Classical Heisenberg spins on the Kekulé-distorted honeycomb lattice, with J₁, J₂, J₃, J₄ and J₅

The infinite Kekulé-distorted honeycomb lattice has sites (0,−2), (2,−2), (−2,0), (2,0), (−2,2), (0,2), repeated with periods (7,0) and (0,7), with metric R² = x² + xy + y². Each site has a classical unit vector S in three dimensions, and H = Σ J Sᵢ·Sⱼ, counting each pair once, with couplings labelled by symmetry class.

class | R² | example | pairs per site
1 | 4 | (2,0) to (0,2) | 1
2 | 9 | (2,0) to (5,0) | 1/2
3 | 12 | (−2,0) to (0,2) | 1
4 | 16 | (−2,0) to (2,0) | 1/2
5 | 19 | (5,0) to (0,2) | 2

Bound the ground-state energy per site, E₀, for (J₁, J₂, J₃, J₄, J₅) = (−5, 1, 5, 5, −2), (−12, 9, −7, −1, −6), (4, 1, 2, 2, −1) and (−10, 7, 6, 3, −5).

Decimal bounds are rounded outwards (lower ones down, upper ones up). Gaps come from the printed bounds.

The Luttinger–Tisza method relaxes |S| = 1 on every site to ⟨|S|²⟩ = 1 on average. The energy is then a quadratic form in Fourier modes, so E₀ ≥ min λ(k), where λ is the lowest eigenvalue of Λ = ½ Σ J e^(ik·r), summed over the separations r from one sublattice to another. Here k·r = ux + vy, and the sublattices are those of (0,2), (2,0), (0,−2), (−2,0), (2,−2) and (−2,2). The nonzero upper entries are
Λ₁₂ = (1/2)J₁ e^(i(2u−2v))
Λ₁₃ = (1/2)J₂ e^(3iv) + (1/2)J₄ e^(−4iv)
Λ₁₄ = Λ₂₃ = (1/2)J₃ e^(i(−2u−2v)) + (1/2)J₅(e^(i(5u−2v)) + e^(i(−2u+5v)))
Λ₁₅ = (1/2)J₃ e^(i(2u−4v)) + (1/2)J₅(e^(i(2u+3v)) + e^(i(−5u+3v)))
Λ₁₆ = (1/2)J₁ e^(−2iu)
Λ₂₄ = (1/2)J₂ e^(3iu) + (1/2)J₄ e^(−4iu)
Λ₂₅ = (1/2)J₁ e^(−2iv)
Λ₂₆ = (1/2)J₃ e^(i(−4u+2v)) + (1/2)J₅(e^(i(3u+2v)) + e^(i(3u−5v)))
Λ₃₄ = (1/2)J₁ e^(i(−2u+2v))
Λ₃₅ = (1/2)J₁ e^(2iu)
Λ₃₆ = (1/2)J₃ e^(i(−2u+4v)) + (1/2)J₅(e^(i(5u−3v)) + e^(i(−2u−3v)))
Λ₄₅ = (1/2)J₃ e^(i(4u−2v)) + (1/2)J₅(e^(i(−3u+5v)) + e^(i(−3u−2v)))
Λ₄₆ = (1/2)J₁ e^(2iv)
Λ₅₆ = (1/2)J₂ e^(i(3u−3v)) + (1/2)J₄ e^(i(−4u+4v))

Symmetric points of the zone, with some exact eigenvalues, are:
k₁ = (0°, 0°): (J₁ − J₂ − J₃ − J₄ − 2J₅)/2 (×2), (J₂ + J₄ − J₁ − J₃ − 2J₅)/2 (×2), (2J₃ + 4J₅ − 2J₁ − J₂ − J₄)/2, (2J₁ + J₂ + 2J₃ + J₄ + 4J₅)/2
k₂ = (25.7°, 0°): (J₄ + 2J₅ − J₁ − J₂ − J₃)/2, (J₁ + J₂ − J₃ − J₄ + 2J₅)/2, and four more
k₃ = (−17.1°, 17.1°)

For (−5, 1, 5, 5, −2), in terms of each class's mean C = ⟨Sᵢ·Sⱼ⟩, the energy per site is E = −5C₁ + (1/2)C₂ + 5C₃ + (5/2)C₄ − 4C₅ ≥ −17. A squared sum of the spins a, b, c, … of a cluster is never negative, and averaging it over the cluster's symmetry images constrains these means. Brackets give the classes of its pairs. Elaborate squares can do better than simple ones, but are listed only where they match the best bound from λ.
On the equilateral triangle a (2,−2), b (−2,0), c (0,2) [all pairs in class 3], ⟨|a + b + c|²⟩ = 3 + 6C₃, so L₁ = 1 + 2C₃ ≥ 0.
On the triangle a (2,0), b (−2,2), c (0,2) [ac, bc in class 1; ab in 3], L₂ = ⟨|a + b − c|²⟩ = 3 − 4C₁ + 2C₃ ≥ 0.
On a (2,−2), b (2,0), c (5,0), d (0,2) [ab, bd in 1; bc in 2; ad in 3; ac, cd in 5], ⟨|2a − b − c + 2d|²⟩ = 10 − 8C₁ + 2C₂ + 8C₃ − 8C₅, so L₃ = 5 − 4C₁ + C₂ + 4C₃ − 4C₅ ≥ 0. So E + 9 = (1/4)L₁ + (1/4)L₂ + L₃ + (1/2)(1 − C₂) + (5/2)(1 + C₄) ≥ 0.
In floating point, λ = −6, −9, −8.2697 at the symmetric points. The least found is −9, at k₂.
Coplanar spins at azimuth k·r + φ on the site at r (one φ for each sublattice), with k = (34.3°, 17.1°), φ = (0°, −99.5°, −116.6°, −137.1°, −120°, 123.4°), all at polar angle 90° (as whenever none is given), have C = (0.49794, 0.41945, −0.50000, −0.99588, 0.25000) and E ≤ −8.2696. Noncoplanar spins, optimized in the 24-site cell with periods (14,0), (0,14) (directions not listed), have C = (0.49999999, 1, −0.49999999, −1, 0.49999999) and E ≤ −8.9999. So −9 ≤ E₀ ≤ −8.9999. Relative to the size of the upper bound, the gaps were 89% (bonds) and 0.0011% (squares, at the level of rounding). The lower bound used only ⟨|S|²⟩ = 1, so it holds for every mode. The uniform mode has eigenvalue −1, so at magnetization M, E ≥ −9 + 8M², and a field h ≥ 16, which adds −hM, saturates the spins.

For (−12, 9, −7, −1, −6), E = −12C₁ + (9/2)C₂ − 7C₃ − (1/2)C₄ − 12C₅ ≥ −36.
On (2,0), (5,0), (0,2) [ac in 1; ab in 2; bc in 5], ⟨|a + b − 2c|²⟩ = 6 − 4C₁ + 2C₂ − 4C₅, so L₄ = 3 − 2C₁ + C₂ − 2C₅ ≥ 0. So E + 27 = (9/2)L₄ + 3(1 − C₁) + 7(1 − C₃) + (1/2)(1 − C₄) + 3(1 − C₅) ≥ 0.
Here λ = −27, −17.0676, −16.2561 at the symmetric points. The least found is −27, at k₁.
Collinear spins with k = (0°, 0°), φ = (0°, 0°, 0°, 0°, 0°, 0°) have C = (1, 1, 1, 1, 1) and E = −27. So E₀ = −27. The gaps were 33% (bonds) and 0 (squares).

For (4, 1, 2, 2, −1), E = 4C₁ + (1/2)C₂ + 2C₃ + C₄ − 2C₅ ≥ −19/2.
On (2,−2), (5,0), (0,2) [ac in 3; ab, bc in 5], ⟨|a − 2b + c|²⟩ = 6 + 2C₃ − 8C₅, so L₅ = 3 + C₃ − 4C₅ ≥ 0.
On the sites of L₂, ⟨|a + b + 2c|²⟩ = 6 + 8C₁ + 2C₃, so L₆ = 3 + 4C₁ + C₃ ≥ 0.
On the rectangle a (0,−2), b (−2,0), c (2,0), d (0,2) [ab, cd in 1; ac, bd in 3; ad, bc in 4], ⟨|a + b + c + d|²⟩ = 4 + 4C₁ + 4C₃ + 4C₄, so L₇ = 1 + C₁ + C₃ + C₄ ≥ 0. So E + 11/2 = (1/2)L₅ + (1/2)L₆ + L₇ + (1 + C₁) + (1/2)(1 + C₂) ≥ 0.
Here λ = −11/2, −7/2, −2.8229 at the symmetric points. The least found is −11/2, at k₁.
Collinear spins with k = (0°, 0°), φ = (0°, 180°, 180°, 0°, 0°, 180°) have C = (−1, −1, 1, −1, 1) and E = −11/2. So E₀ = −11/2. The gaps were 73% (bonds) and 0 (squares).

For (−10, 7, 6, 3, −5), E = −10C₁ + (7/2)C₂ + 6C₃ + (3/2)C₄ − 10C₅ ≥ −31.
On the sites of L₃, ⟨|b + c − a − d|²⟩ = 4 − 4C₁ + 2C₂ + 2C₃ − 4C₅, so L₈ = 2 − 2C₁ + C₂ + C₃ − 2C₅ ≥ 0.
On the sites of L₅, L₉ = ⟨|a − b + c|²⟩ = 3 + 2C₃ − 4C₅ ≥ 0.
On the sites of L₇, ⟨|b + c − a − d|²⟩ = 4 − 4C₁ − 4C₃ + 4C₄, so L₁₀ = 1 − C₁ − C₃ + C₄ ≥ 0. So E + 49/4 = L₃ + (5/2)L₈ + (1/4)L₉ + L₁₀ + (1/2)(1 + C₄) ≥ 0.
Here λ = −9, −11, −11.1347 at the symmetric points. The least found is −11.3889, at k = (9.9°, −9.9°). A grid of N steps along each reciprocal period misses at most B(2π/N)²/8, where B sums bounds on Λ's second derivatives in those phases. With B = 506/49, the grids N = 8, 64, 8192 (refined only where needed, in interval arithmetic) have the least λ = −11.3604, −11.3883, −11.3889, and so prove E₀ ≥ −12.16, −11.401, −11.3890, in 0.5 s. The eigenvector there would need |S|² = (0.68, 0.68, 0.68, 0.68, 1.64, 1.64) on the sublattices.
Coplanar spins with k = (17.1°, −17.1°), φ = (0°, −96°, 144°, 120°, 137.1°, 126.8°) have C = (0.42138, −0.04478, −0.50000, −0.84276, 0.25000) and E ≤ −11.1346. Noncoplanar spins, optimized in the 36-site cell with periods (7,7), (21,−21) (directions not listed), have C = (0.502091, 0.489111, −0.362957, −0.784975, 0.457765) and E ≤ −11.2418. So −11.3890 ≤ E₀ ≤ −11.2418. The gaps were 176% (bonds), 9.0% (squares) and 1.3% (Luttinger–Tisza).